Casimir inequalities for a spin-½ Heisenberg strip with five sites, one triangle and two pentagons per cell

Each cell n ∈ ℤ has spins aₙ, bₙ, cₙ, dₙ and fₙ of length ½ (ħ = 1), and

H = Σₙ [aₙ·bₙ + bₙ·cₙ + aₙ·cₙ + 2 (aₙ·dₙ + fₙ·cₙ₊₁ + bₙ·fₙ + dₙ·bₙ₊₁) + cₙ·aₙ₊₁].

Bound the ground-state energy per cell, e, in exact rationals by adding angular momenta.

Bounds and percentage ranges are rounded outwards (lower ends down, upper ends up), but a fraction's decimal after ≈ is rounded to the nearest. The gap and percentages come from the printed bounds.

Averaged over n, let x = ⟨aₙ·bₙ + bₙ·cₙ⟩/2, y = ⟨aₙ·cₙ⟩, z = ⟨aₙ·dₙ + fₙ·cₙ₊₁⟩/2, u = ⟨bₙ·fₙ + dₙ·bₙ₊₁⟩/2 and v = ⟨cₙ·aₙ₊₁⟩, so that e = 2x + y + 4z + 4u + v. A block here is two groups of spins, with one coupling inside each and one between them. The pairs in a group of total length A add up to [A(A + 1) − Σs(s + 1)]/2, and groups of lengths A ≥ B have a scalar product in [−B(A + 1), AB]. A block's lowest level, averaged over its images under the lattice's symmetries, is a linear inequality on the means, and a linear program combines these.

Single bonds give x ≥ −3/4, y ≥ −3/4, z ≥ −3/4, u ≥ −3/4 and v ≥ −3/4, so e ≥ −3/2 − 3/4 − 3 − 3 − 3/4 = −9.

Blocks of three spins:
- (a₁ + b₁ + c₁)² ≥ 3/4 (spin ½ or more) puts its three pairs' sum at or above (3/4 − 3×3/4)/2, so 2x + y ≥ −3/4 (the last optimum had −9/4).
- d₁·(a₁ + b₂) ≥ −½×(1 + 1), so z + u ≥ −1 (was −3/2).
- a₂·(c₁ + d₂) ≥ −½×(1 + 1), so z + v ≥ −1 (was −3/2).
- b₂·(d₁ + f₂) ≥ −½×(1 + 1), so u ≥ −1/2 (was −3/4).
Then e = (2x + y) + 3(z + u) + (z + v) + u ≥ −3/4 − 3 − 1 − 1/2 = −21/4 = −5.25. An optimal point is x = −1/8, y = −1/2, z = −1/2, u = −1/2, v = −1/2. Such blocks of four, five or six gain nothing in x, y, z, u and v alone.

Bring in the uncoupled p = ⟨cₙ·dₙ + fₙ·aₙ₊₁⟩/2, q = ⟨cₙ·fₙ + dₙ·aₙ₊₁⟩/2 and r = ⟨bₙ·aₙ₊₁ + cₙ·bₙ₊₁⟩/2, which must cancel in the end:
- With a₂ + c₂ of length 0 or 1, 2 (a₂ + c₂)·(f₁ + b₂ + d₂) + 5 a₂·c₂ is at least 0 − 15/4 = −15/4 or −5 + 5/4 = −15/4, so 4x + 5y + 4z + 4p ≥ −15/4.
- With b₁ + c₁ of length 0 or 1, 2 (b₁ + c₁)·(a₁ + f₁ + a₂) + 5 b₁·c₁ is at least 0 − 15/4 = −15/4 or −5 + 5/4 = −15/4, so 7x + 2y + 2u + 2v + 2q + 2r ≥ −15/4.
- a₂·(c₁ + b₂ + d₂) ≥ −½×(3/2 + 1), so x + z + v ≥ −5/4.
- With b₁ + f₁ of length 0 or 1, −2 a₂·(b₁ + f₁) + b₁·f₁ is at least 0 − 3/4 = −3/4 or −1 + 1/4 = −3/4, so u − 2p − 2r ≥ −3/4.
- With c₁ + a₂ of length 0 or 1, −2 d₁·(c₁ + a₂) + c₁·a₂ is at least 0 − 3/4 = −3/4 or −1 + 1/4 = −3/4, so v − 2p − 2q ≥ −3/4.
Then e = (1/7)(4x + 5y + 4z + 4p) + (1/7)(7x + 2y + 2u + 2v + 2q + 2r) + (3/7)(x + z + v) + (20/7)(z + u) + (1/7)(z + v) + (5/7)u + (1/7)(u − 2p − 2r) + (1/7)(v − 2p − 2q) ≥ −15/28 − 15/28 − 15/28 − 20/7 − 1/7 − 5/14 − 3/28 − 3/28 = −145/28 ≈ −5.1786. An optimal point is x = −1/4, y = −5/28, z = −1/2, u = −1/2, v = −1/2, p = 1/28, q = 5/56, r = 5/56.

Bring in the uncoupled t = ⟨aₙ·aₙ₊₁ + cₙ·cₙ₊₁⟩/2, which must cancel in the end:
- With a₂ + c₂ of length 0 or 1, (a₂ + c₂)·(c₁ + f₁ + b₂ + d₂) + 3 a₂·c₂ is at least 0 − 9/4 = −9/4 or −3 + 3/4 = −9/4, so 2x + 3y + 2z + v + 2p + t ≥ −9/4.
- With a₁ + d₁ of length 0 or 1, −2 a₂·(a₁ + d₁) + a₁·d₁ is at least 0 − 3/4 = −3/4 or −1 + 1/4 = −3/4, so z − 2q − 2t ≥ −3/4.
Then e = (2/9)(2x + 3y + 2z + v + 2p + t) + (1/6)(7x + 2y + 2u + 2v + 2q + 2r) + (7/18)(x + z + v) + (55/18)(z + u) + (1/9)(z − 2q − 2t) + (4/9)u + (1/6)(u − 2p − 2r) + (1/18)(v − 2p − 2q) ≥ −1/2 − 5/8 − 35/72 − 55/18 − 1/12 − 2/9 − 1/8 − 1/24 = −185/36 ≈ −5.1389. An optimal point is x = −1/4, y = −5/36, z = −1/2, u = −1/2, v = −1/2, p = 1/18, q = 5/72, r = 5/72, t = 1/18.

All two-group blocks of up to six among seven consecutive spins (ordered a₁, b₁, c₁, d₁, f₁, a₂, …), with 18 unknowns, give e ≥ −4.8786 from 16 inequalities, a separate certificate that is not printed. The uncoupled p, q, r and t were picked with hindsight, by trying subsets of the means in this program's certificate.

From above, take products of blocks in which two groups at full length are coupled to their least total spin. The projection theorem gives the moments, and a bond between blocks has their product. Periods of 1 and 2 cells were searched.
- Single spins, repeated every two cells: point a₁, c₁, f₁, b₂, d₂ up and b₁, d₁, a₂, c₂, f₂ down. Then x = −1/4, y = 1/4, z = −1/4, u = −1/4 and v = −1/4, so e ≤ −5/2 = −2.5.
- Pairs, repeated every two cells: couple a₁ with d₁ to a singlet, so that ⟨a₁·d₁⟩ = −3/4; likewise b₁ with c₁; likewise f₁ with c₂; likewise a₂ with d₂; likewise b₂ with f₂. Then x = (3×0 − 3/4)/4 = −3/16, y = 0, z = (−3×3/4 + 0)/4 = −9/16, u = (3×0 − 3/4)/4 = −3/16 and v = 0, so e ≤ −27/8 = −3.375.
- Up to five spins, repeated every two cells: couple a₁ + b₂ (spin 1) with d₁ to total spin ½, pointing up, so that, for example, ⟨a₁·d₁⟩ = −1/2, ⟨aᶻ₁⟩ = 1/3 and ⟨dᶻ₁⟩ = −1/6; likewise b₁ + c₂ with f₁, pointing down; couple a₂ with d₂ to a singlet, so that ⟨a₂·d₂⟩ = −3/4; likewise f₂ with c₃. Then x = (−2×1/9 + 2×0)/4 = −1/18, y = 0, z = (−2×1/2 − 2×3/4)/4 = −5/8, u = (−2×1/2 + 2×0)/4 = −1/4 and v = (0 − 1/9)/2 = −1/18, so e ≤ −11/3 ≈ −3.6667.

Numerically, weighted clusters of 13 spins certify e ≥ −4.553 (0.5 s for the best cluster tried), and a matrix-product state of bond dimension 32 certifies e ≤ −4.268 (1 s). The gap between the rational bounds −4.8786 (from all two-group blocks) and −11/3 is 1.21, about 28% of |e| ≈ 4.268. By the numerical bounds, the rational lower bound's own error is 26 to 51% of that gap.

The matrix-product state has x = −0.2142, y = 0.0478, z = −0.5663, u = −0.3590, v = −0.1866, p = −0.0317, q = 0.0891, r = 0.0928 and t = −0.0929 (uncertified). Its excess over −185/36, which includes its own error, is the sum of each inequality's slack times its multiplier:

inequality | slack | multiplier | product
2x + 3y + 2z + v + 2p + t ≥ −9/4 | 0.4895 | 2/9 | 0.1088
7x + 2y + 2u + 2v + 2q + 2r ≥ −15/4 | 1.6188 | 1/6 | 0.2698
x + z + v ≥ −5/4 | 0.2829 | 7/18 | 0.1100
z + u ≥ −1 | 0.0747 | 55/18 | 0.2283
z − 2q − 2t ≥ −3/4 | 0.1913 | 1/9 | 0.0213
u ≥ −1/2 | 0.1410 | 4/9 | 0.0627
u − 2p − 2r ≥ −3/4 | 0.2688 | 1/6 | 0.0448
v − 2p − 2q ≥ −3/4 | 0.4486 | 1/18 | 0.0249

These products, from the rounded means, add up to 0.8706.

With coupling J on the x, y and v bonds, e = 2Jx + Jy + 4z + 4u + Jv. Leaving out the uncoupled pairs, the inequalities above give:

J | optimal x, y, z, u, v | e ≥
0 to 4 | −1/4, −1/4, −1/2, −1/2, −1/2 | −4 − (5/4)J
4 to 8 | −1/4, −1/4, −1/4, −1/2, −3/4 | −3 − (3/2)J